Do 5dπ and 5gπ cross in NeH¹⁰⁺?

An electron in ℝ³ has H = −½Δ − 10/r_A − 1/r_B in atomic units, with A and B fixed R apart. In ξ = (r_A+r_B)/R and η = (r_B−r_A)/R, the level 5dπ has axial angular momentum m = 1, 2 nodes in ξ and one node in η, and 5gπ has m = 1, no node in ξ and 3 nodes in η (the names are those of the united atom). Are their energies E(R) ever equal?

Bounds are rounded outwards (lower ones down, upper ones up). The column "apart by at least" and the percentage come from the printed bounds.

5dπ starts from charge 11's 5d as −121/50 − 0.09219R². 4pπ and 5dπ never cross, so at large R they end at −25/8 (n = 4 on A) and −2 (n = 5 on A), 5dπ with parabolic numbers n₁ = 2, n₂ = 1. There it is about −2 − 1/R + 3/(4R²).
5gπ starts from charge 11's 5g as −121/50 − 0.02375R². 2pπ, 3dπ, 4fπ and 5gπ never cross, so at large R they end at −25/2 (n = 2 on A), −50/9 (n = 3 on A), −25/8 (n = 4 on A) and −2 (n = 5 on A), 5gπ with parabolic numbers n₁ = 0, n₂ = 3. There it is about −2 − 1/R − 9/(4R²).
These series put 5dπ lower at small R and 5gπ lower at large R.

With E = −2p²/R², 2r_Ar_B(H−E) is the sum of X = −∂(ξ²−1)∂ + 1/(ξ²−1) + p²(ξ²−1) − 11Rξ on ξ > 1 and Y = −∂(1−η²)∂ + 1/(1−η²) + p²(1−η²) − 9Rη on |η| < 1. 5dπ pairs X's third eigenvalue α with Y's second β, and 5gπ the lowest with the fourth. As α + β grows with p and vanishes at the level, a level is above a trial energy exactly when its α + β > 0 there. On Laguerre and Legendre series, X and Y are diagonal plus a sum of squares. Dropping the squares beyond a cut gives exact floors under α and β, and zeroing the coefficients beyond it gives ceilings.
At R = 0.4 and p = 0.4404, 5dπ has α ≤ −6.236 and β ≤ 6.230, so α + β ≤ −0.006; 5gπ has α ≥ −20.167 and β ≥ 20.172, so α + β ≥ 0.005. So 5dπ < −2(0.4404/0.4)² < 5gπ.
At R = 0.6 and p = 0.6605, 5dπ has α ≥ −6.421 and β ≥ 6.442, so α + β ≥ 0.021; 5gπ has α ≤ −20.43 and β ≤ 20.39, so α + β ≤ −0.04. So 5gπ < −2(0.6605/0.6)² < 5dπ.
Hence they cross between 0.4 and 0.6. At 0.6, cuts at N Laguerre and L Legendre terms give:
N | L | 5gπ | 5dπ | apart by at least | time
4 | 5 | [−2.48, −2.42] | [−3.17, −2.39] | overlap | 10 ms
5 | 5 | [−2.48, −2.42] | [−2.83, −2.41] | overlap | 10 ms
6 | 5 | [−2.48, −2.42] | [−2.58, −2.41] | overlap | 10 ms
7 | 7 | [−2.42866, −2.42862] | [−2.41985, −2.41983] | 0.00877 | 10 ms

Bisecting [0.4, 0.6], with cuts that enclose each level to 1/30 of their difference before rounding:
R | 5dπ | 5gπ | lower | N, L (each the larger of the two levels')
0.5 | [−2.4241, −2.4240] | [−2.4260, −2.4259] | 5gπ | 8, 7
0.45 | [−2.42524, −2.42523] | [−2.42485, −2.42482] | 5dπ | 9, 7
0.48 | [−2.42463, −2.42461] | [−2.42552, −2.42549] | 5gπ | 9, 7
0.46 | [−2.4250572, −2.4250570] | [−2.4250523, −2.4250522] | 5dπ | 11, 8
0.47 | [−2.42486, −2.42485] | [−2.42529, −2.42526] | 5gπ | 9, 7
0.465 | [−2.42496, −2.42495] | [−2.42517, −2.42516] | 5gπ | 9, 7
0.462 | [−2.425019, −2.425017] | [−2.425097, −2.425096] | 5gπ | 9, 8
0.461 | [−2.425039, −2.425037] | [−2.425075, −2.425074] | 5gπ | 10, 8
A crossing lies in [0.46, 0.461], a range of 0.22%. The product RE falls as R grows, by the virial theorem, so the energy there is between 0.461×(−2.4251)/0.46 ≥ −2.431 and 0.46×(−2.425)/0.461 ≤ −2.419, using long cuts for 5dπ's floor at 0.461 and its ceiling at 0.46.

There, uncertified, 5dπ has kinetic energy 2.416, ⟨ξ⟩ = 5.26 and ⟨η⟩ = −0.04 in its eigenfunctions of X and Y, and 5gπ has 2.435, 8.87 and −0.05, so the slopes differ by 0.019/0.460 ≈ 0.041. Both have m = 1, yet the non-crossing rule fails, because α is a further conserved quantity: about −6.29 for 5dπ and −20.2 for 5gπ.

Since RE falls, on a stretch [x, y] the difference 5dπ − 5gπ is at least (y × 5dπ's floor at y − x × 5gπ's ceiling at x)/y:
on [1.166, 1.2], (1.166×2.452 − 1.2×2.365)/1.2 ≥ 0.0175;
on [1.135, 1.166], (1.135×2.451 − 1.166×2.369)/1.166 ≥ 0.0168;
on [1.107, 1.135], (1.107×2.449 − 1.135×2.372)/1.135 ≥ 0.0165;
on [1.081, 1.107], (1.081×2.448 − 1.107×2.375)/1.107 ≥ 0.0155;
on [1.057, 1.081], (1.057×2.446 − 1.081×2.378)/1.081 ≥ 0.0136;
on [1.035, 1.057], (1.035×2.445 − 1.057×2.38)/1.057 ≥ 0.0141;
on [1.014, 1.035], (1.014×2.444 − 1.035×2.383)/1.035 ≥ 0.0114;
on [0.6, 0.6016], (0.6×2.4286 − 0.6016×2.4198)/0.6016 ≥ 0.00234.
With 71 more such stretches, not shown, that excludes a crossing from 0.6 to 1.2.